One electron in Li₃H₃¹¹⁺, with neighbouring nuclei 0.8 bohr apart

Nuclei of charges 3, 1, 3, 1, 3 and 1 are fixed in order round a regular hexagon of side 0.8 bohr. In atomic units and in the continuum, an electron has h = −∇²/2 − Σ Zₖ/rₖ. Bound its lowest level E.

Final and intermediate bounds are rounded outwards (lower ones down, upper ones up), with their coefficients and those of P rounded in the safe direction and distances between nuclei down. Gaps come from the printed bounds.

1. The united atom. With kinetic shares 1/4, 1/12, 1/4, 1/12, 1/4, 1/12, h is an average of atoms of charge 12, so E ≥ −12²/2 = −72.

2. One function on each nucleus. With K = (κ² − ∇²)/2, each 1/rₖ is K/κ on e^(−κrₖ) and at most K/(2κ) on its K-orthogonal complement (Coulomb Sturmians). In K's inner product their normalized overlap is S = (1 + κd)e^(−κd) at distance d. So h's nth level is at least −κ²/2 if Σ Zₖ + λₙ ≤ 2κ, where λₙ is the nth largest eigenvalue of SₖₗZₗ.
At κ = 7.51, S is at most 0.0173 (d = 0.8), 0.0004 (d = 0.8√3) and 0.0001 (d = 1.6), and λ₁ is at most the largest row sum with the weights 1, 0.052, 1, 0.052, 1, 0.052:
nuclei 1, 3 and 5: 3 + 0.104·0.0173 + 6·0.0004 + 0.052·0.0001 ≤ 3.005
nuclei 2, 4 and 6: 1 + (6·0.0173 + 0.104·0.0004 + 3·0.0001)/0.052 ≤ 3.003
As 12 + 3.005 ≤ 2·7.51, E ≥ −7.51²/2 ≥ −28.21.

3. Sharing between pairs of nuclei. Take a charge 1 from each end of 1–3, 1–5, 3–5 and a charge 1 from each end of 1–4, 2–5, 3–6, and share the kinetic energy in proportion to charge. That makes h an average of diatomics h′ with charges 6 and 6. Rounding a length down only lowers the lowest level of h′ (Lieb and Simon). Let R be a diatomic's length, and r₁ and r₂ the distances to its ends. Put ξ = (r₁ + r₂)/R, η = (r₂ − r₁)/R, x = η² and ψ = (ξ + c)^σ·e^(−pξ)P(x), with σ = 12R/(2p) − 1. Then h′ψ/ψ + 2p²/R² = (GP/P − f)/(2r₁r₂), where y = 1/(ξ + c),
f = σ[2pc + σ + 1 − 2(p(c² − 1) + cσ)y + (σ − 1)(c² − 1)y²] and GP = (1 − x)(p²P − 2P′ − 4xP″) + 4xP′.
By Barta's inequality, P > 0 and GP ≥ P·max f prove that h′ is at least −2p²/R². P comes from the power series, and a polynomial is nonnegative on [0, 1] if its coefficients' running sums are.
R = 1.38, p = 4.63: σ = 16.56/9.26 − 1 ≈ 0.78834, and c = 0.9 gives f ≤ 7.980 + 0.269y + 0.032y² ≤ 8.131 for 0 < y ≤ 1/1.9. P = 1 + 6.65x + 8.91x² + 5.14x³ + 1.66x⁴ + 0.35x⁵ has GP − 8.131P = 0.0059 + 0.027335x + 0.000184x² + 0.309547x³ − 0.077872x⁴ + 7.571811x⁵ − 7.502915x⁶, with running sums 0.0059, 0.033235, 0.033419, 0.342966, 0.265094, 7.836905, 0.33399. So h′ ≥ −2·4.63²/1.38² ≥ −22.52.
R = 1.6, p = 5.3: σ = 19.2/10.6 − 1 ≈ 0.81132, and c = 0.927 gives f ≤ 9.442 − 0.010y + 0.022y² ≤ 9.443 for 0 < y ≤ 1/1.927. P = 1 + 9.32x + 16.8x² + 12.9x³ + 5.55x⁴ + 1.56x⁵ has GP − 9.443P = 0.007 + 0.02004x + 0.4708x² − 0.3657x³ + 0.32985x⁴ + 44.78982x⁵ − 43.8204x⁶, with running sums 0.007, 0.02704, 0.49784, 0.13214, 0.46199, 45.25181, 1.43141. So h′ ≥ −2·5.3²/1.6² ≥ −21.95.
Hence E ≥ −(1/2)·22.52 − (1/2)·21.95 ≥ −22.24.

4. A ball around each nucleus. For any vector field F, −∇² ≥ div F − F². Take F outward, of size Z(1 − x²) with x = r/a, in disjoint balls of radius a, and zero outside. In a ball that leaves the potential −W, with W ≤ Z²(1 − x²)²/2 + 2Zx/a + Σ Zₖ/(dₖ − ax), summed over the other nuclei at distances dₖ. That sum is convex, so it lies below its chord. The resulting quartic is convex for x ≥ 0.6, and below that x² − x⁴/2 ≥ 0.82x². Outside the balls the attraction is harmonic, so it peaks on a surface, where it's below W. Hence E ≥ −max W.
Nuclei 1, 3 and 5, a = 0.48: the chord runs from 2/0.8 + 6/1.385 + 1/1.6 ≤ 7.458 to 2/0.32 + 6/0.905 + 1/1.12 ≤ 13.78, so
W ≤ 11.958 + 18.83x − 9x² + 9x⁴/2 ≤ max(11.958 + 0.6·18.83 − 0.36·7.38, 26.288) ≤ 26.29.
Nuclei 2, 4 and 6, a = 0.32: the chord runs from 6/0.8 + 2/1.385 + 3/1.6 ≤ 10.82 to 6/0.48 + 2/1.065 + 3/1.28 ≤ 16.73, so
W ≤ 11.32 + 12.16x − x² + x⁴/2 ≤ max(11.32 + 0.6·12.16 − 0.36·0.82, 22.98) = 22.98.
So E ≥ −26.29.

5. A trial state. Put e^(−s) at nucleus 1, with s = 3r. Its kinetic energy is (1/2)·3², and its potential is 3·v(s), with v = 1/s − (1/s + 1)e^(−2s).
Charge 3 at the centre: v = 1.
Charge 2 at distance 0.8: s = 2.4 and v ≥ 0.40500.
Charge 6 at distance 0.8√3: s ≤ 4.1570 and v ≥ 0.24025.
Charge 1 at distance 1.6: s = 4.8 and v ≥ 0.20825.
So E ≤ (1/2)·3² − 3·(3 + 2·0.40500 + 6·0.24025 + 0.20825) ≤ −11.87.

Result: −22.24 ≤ E ≤ −11.87. Relative to the trial state's total binding, 11.87, the gaps are 507% (united atom), 138% (Sturmians), 87.4% (pairs of nuclei) and 121% (balls). A Gaussian basis gives −13.08 (uncertified), 9.16 above the lower bound and 1.21 below the upper. The nuclei repel by 18/0.8 + 30/(0.8√3) + 9/1.6 ≥ 49.77, so the total is at least 27.53, above the −9/2 of separated nuclei.

Second case. Nuclei of charges 3, 1, 3, 1, 3 and 1 are fixed in order round a regular hexagon of side 2 bohr.

1. The united atom. As in the last case.

2. A ball around each nucleus.
Nuclei 1, 3 and 5, a = 1.2: the chord runs from 2/2 + 6/3.464 + 1/4 ≤ 2.983 to 2/0.8 + 6/2.264 + 1/2.8 ≤ 5.508, so
W ≤ 7.483 + 7.525x − 9x² + 9x⁴/2 ≤ max(7.483 + 7.525²/(4·7.38), 10.508) = 10.508.
Nuclei 2, 4 and 6, a = 0.8: the chord runs from 6/2 + 2/3.464 + 3/4 ≤ 4.328 to 6/1.2 + 2/2.664 + 3/3.2 ≤ 6.689, so
W ≤ 4.828 + 4.861x − x² + x⁴/2 ≤ max(4.828 + 0.6·4.861 − 0.36·0.82, 9.189) = 9.189.
So E ≥ −10.508.

3. A trial state. Put e^(−s) at nucleus 1, with s = 3r. Its kinetic energy is (1/2)·3², and its potential is 3·v(s), with v = 1/s − (1/s + 1)e^(−2s).
Charge 3 at the centre: v = 1.
Charge 2 at distance 2: s = 6 and v ≥ 0.16665.
Charge 6 at distance 2√3: s ≤ 10.393 and v ≥ 0.096218.
Charge 1 at distance 4: s = 12 and v ≥ 0.083333.
So E ≤ (1/2)·3² − 3·(3 + 2·0.16665 + 6·0.096218 + 0.083333) ≤ −7.481.

Result: −10.508 ≤ E ≤ −7.481. Relative to the trial state's total binding, 7.481, the gaps are 862% (united atom) and 40.5% (balls). The nuclei repel by 18/2 + 30/(2√3) + 9/4 ≥ 19.910, so the total is at least 9.402, above the −9/2 of separated nuclei.

Third case. Nuclei of charges 3, 1, 3, 1, 3 and 1 are fixed in order round a regular hexagon of side 3 bohr.

1. The united atom. As in the last case.

2. A ball around each nucleus.
Nuclei 1, 3 and 5, a = 1.8: the chord runs from 2/3 + 6/5.196 + 1/6 ≤ 1.989 to 2/1.2 + 6/3.396 + 1/4.2 ≤ 3.672, so
W ≤ 6.489 + 5.017x − 9x² + 9x⁴/2 ≤ max(6.489 + 5.017²/(4·7.38), 7.006) ≤ 7.342.
Nuclei 2, 4 and 6, a = 1.2: the chord runs from 6/3 + 2/5.196 + 3/6 ≤ 2.885 to 6/1.8 + 2/3.996 + 3/4.8 ≤ 4.459, so
W ≤ 3.385 + 3.241x − x² + x⁴/2 ≤ max(3.385 + 0.6·3.241 − 0.36·0.82, 6.126) = 6.126.
So E ≥ −7.342.

3. A trial state. Put e^(−s) at nucleus 1, with s = 3r. Its kinetic energy is (1/2)·3², and its potential is 3·v(s), with v = 1/s − (1/s + 1)e^(−2s).
Charge 3 at the centre: v = 1.
Charge 2 at distance 3: s = 9 and v ≥ 0.11111.
Charge 6 at distance 3√3: s ≤ 15.589 and v ≥ 0.064147.
Charge 1 at distance 6: s = 18 and v ≥ 0.055555.
So E ≤ (1/2)·3² − 3·(3 + 2·0.11111 + 6·0.064147 + 0.055555) ≤ −6.487.

Result: −7.342 ≤ E ≤ −6.487. Relative to the trial state's total binding, 6.487, the gaps are 1010% (united atom) and 13.2% (balls). The nuclei repel by 18/3 + 30/(3√3) + 9/6 ≥ 13.273, so the total is at least 5.931, above the −9/2 of separated nuclei.